The second gap of the optical superlattice 6 cos 4x + 12 cos 10x

An atom on the infinite line has H = −d²/dx² + V with V = 6 cos 4x + 12 cos 10x, of period π, in recoil units. Bound the gap between bands 2 and 3.

Bounds are rounded outwards (lower ones down, upper ones up). Percentages, and bounds on the gap for this V, come from the printed numbers.

V is even, so by Floquet theory gap n lies between the levels aₙ and bₙ that grow out of cos nx and sin nx. Here they are a₂ and b₂, of period π. Subdividing the period proves V ≥ v = −17, against −18 from the amplitudes alone.

a₂ is the second level among 1, cos 2x, cos 4x, …, where
V × 1 = 6 cos 4x + 12 cos 10x
V cos 2x = 3 cos 2x + 3 cos 6x + 6 cos 8x + 6 cos 12x
V cos 4x = 3 + 6 cos 6x + 3 cos 8x + 6 cos 14x
V cos 6x = 3 cos 2x + 6 cos 4x + 3 cos 10x + 6 cos 16x
V cos 8x = 6 cos 2x + 3 cos 4x + 3 cos 12x + 6 cos 18x
Twice the mean of f(H − E)g, for f and g up to cos 8x, is the matrix

  [−2E, 0, 6, 0, 0]
  [0, 7 − E, 0, 3, 6]
  [6, 0, 16 − E, 6, 3]
  [0, 3, 6, 36 − E, 0]
  [0, 6, 3, 0, 64 − E]

At E = 6.01 its pivots in Gaussian elimination (exact in sign) are −12.0, 0.990, 13.0, 18.1 and −0.191. As two are negative, min–max gives a₂ < 6.01. On the omitted waves H − E ≥ q² + v − E, where q ≥ 10 is the wave number. So the Schur complement is at least the matrix minus Σ uuᵀ/(q² + v − E), with u each wave's column of couplings. For the lower bound take E = 5.74:

omitted | u | denominator
cos 10x | (12, 0, 0, 3, 0) | 100 − 17 − 5.74 = 77.26
cos 12x | (0, 6, 0, 0, 3) | 144 − 17 − 5.74 = 121.26
cos 14x | (0, 0, 6, 0, 0) | 196 − 17 − 5.74 = 173.26
cos 16x | (0, 0, 0, 6, 0) | 256 − 17 − 5.74 = 233.26
cos 18x | (0, 0, 0, 0, 6) | 324 − 17 − 5.74 = 301.26

The entries that change are
(1, 1): −11.48 − 144/77.26 ≈ −13.34384
(1, 4): 0 − 36/77.26 ≈ −0.46596
(2, 2): 1.26 − 36/121.26 ≈ 0.96312
(2, 5): 6 − 18/121.26 ≈ 5.85156
(3, 3): 10.26 − 36/173.26 ≈ 10.05222
(4, 4): 30.26 − 9/77.26 − 36/233.26 ≈ 29.98918
(5, 5): 58.26 − 9/121.26 − 36/301.26 ≈ 58.06628

The pivots become −13.3, 0.963, 12.8, 18.0 and 0.526. As only one is negative, a₂ ≥ 5.74.

b₂ is the lowest level among sin 2x, sin 4x, sin 6x, …, where
V sin 2x = −3 sin 2x + 3 sin 6x − 6 sin 8x + 6 sin 12x
V sin 4x = −6 sin 6x + 3 sin 8x + 6 sin 14x
V sin 6x = 3 sin 2x − 6 sin 4x + 3 sin 10x + 6 sin 16x
V sin 8x = −6 sin 2x + 3 sin 4x + 3 sin 12x + 6 sin 18x
V sin 10x = 3 sin 6x + 3 sin 14x + 6 sin 20x
Up to sin 10x the matrix is

  [1 − E, 0, 3, −6, 0]
  [0, 16 − E, −6, 3, 0]
  [3, −6, 36 − E, 0, 3]
  [−6, 3, 0, 64 − E, 0]
  [0, 0, 3, 0, 100 − E]

At E = 0.15 its pivots are 0.850, 15.9, 23.0, −0.725 and 111. As one is negative, b₂ < 0.15. For the lower bound take E = −0.17:

omitted | u | denominator
sin 12x | (6, 0, 0, 3, 0) | 144 − 17 + 0.17 = 127.17
sin 14x | (0, 6, 0, 0, 3) | 196 − 17 + 0.17 = 179.17
sin 16x | (0, 0, 6, 0, 0) | 256 − 17 + 0.17 = 239.17
sin 18x | (0, 0, 0, 6, 0) | 324 − 17 + 0.17 = 307.17
sin 20x | (0, 0, 0, 0, 6) | 400 − 17 + 0.17 = 383.17

The entries that change are
(1, 1): 1.17 − 36/127.17 ≈ 0.886914
(1, 4): −6 − 18/127.17 ≈ −6.141543
(2, 2): 16.17 − 36/179.17 ≈ 15.969074
(2, 5): 0 − 18/179.17 ≈ −0.100463
(3, 3): 36.17 − 36/239.17 ≈ 36.019479
(4, 4): 64.17 − 9/127.17 − 36/307.17 ≈ 63.982030
(5, 5): 100.17 − 9/179.17 − 36/383.17 ≈ 100.025815

The pivots become 0.887, 16.0, 23.6, 0.581 and 86.9. As none is negative, b₂ ≥ −0.17.

So 5.59 ≤ a₂ − b₂ ≤ 6.18. With other numbers of waves in each sector:

waves | b₂ | a₂ | uncertainty/gap | time
2 | [−0.7, 1.1] | [−1.1, 7.1] | 169% | 2 ms
3 | [−0.4, 0.8] | [4.9, 7.1] | 58% | 2 ms
4 | [−0.17, 0.15] | [5.4, 6.7] | 27% | 2 ms
5 | [−0.17, 0.15] | [5.74, 6.01] | 10% | 2 ms
6 | [−0.1301, −0.1263] | [5.74, 6.01] | 4.6% | 2 ms
7 | [−0.1301, −0.1268] | [5.7764, 5.7818] | 0.15% | 2 ms
8 | [−0.1299, −0.1286] | [5.7765, 5.7807] | 0.093% | 2 ms
9 | [−0.12985, −0.12968] | [5.7767, 5.7782] | 0.028% | 2 ms
10 | [−0.12985, −0.12968] | [5.77678, 5.77692] | 0.0052% | 2 ms
11 | [−0.12983533, −0.12983453] | [5.77678, 5.77692] | 0.0024% | 2 ms
12 | [−0.12983533, −0.12983468] | [5.7767919, 5.7767932] | 3.3×10⁻⁵% | 3 ms

The gap therefore lies in [5.90662658, 5.90662853].

Perturbatively, a₂ − b₂ is about twice the amplitude for scattering from wave number −2 to 2. Keeping only forward steps:
−2 → 2: 3
Twice that is about 6.00, which is 1.02 times the true value.

Changing one amplitude:

amplitude of cos 10x | a₂ − b₂
−12 | [5.90, 5.91]
0 | [5.94, 5.95]
6 | [5.93, 5.94]
12 | [5.90, 5.91]
24 | [5.79, 5.80]
36 | [5.67, 5.68]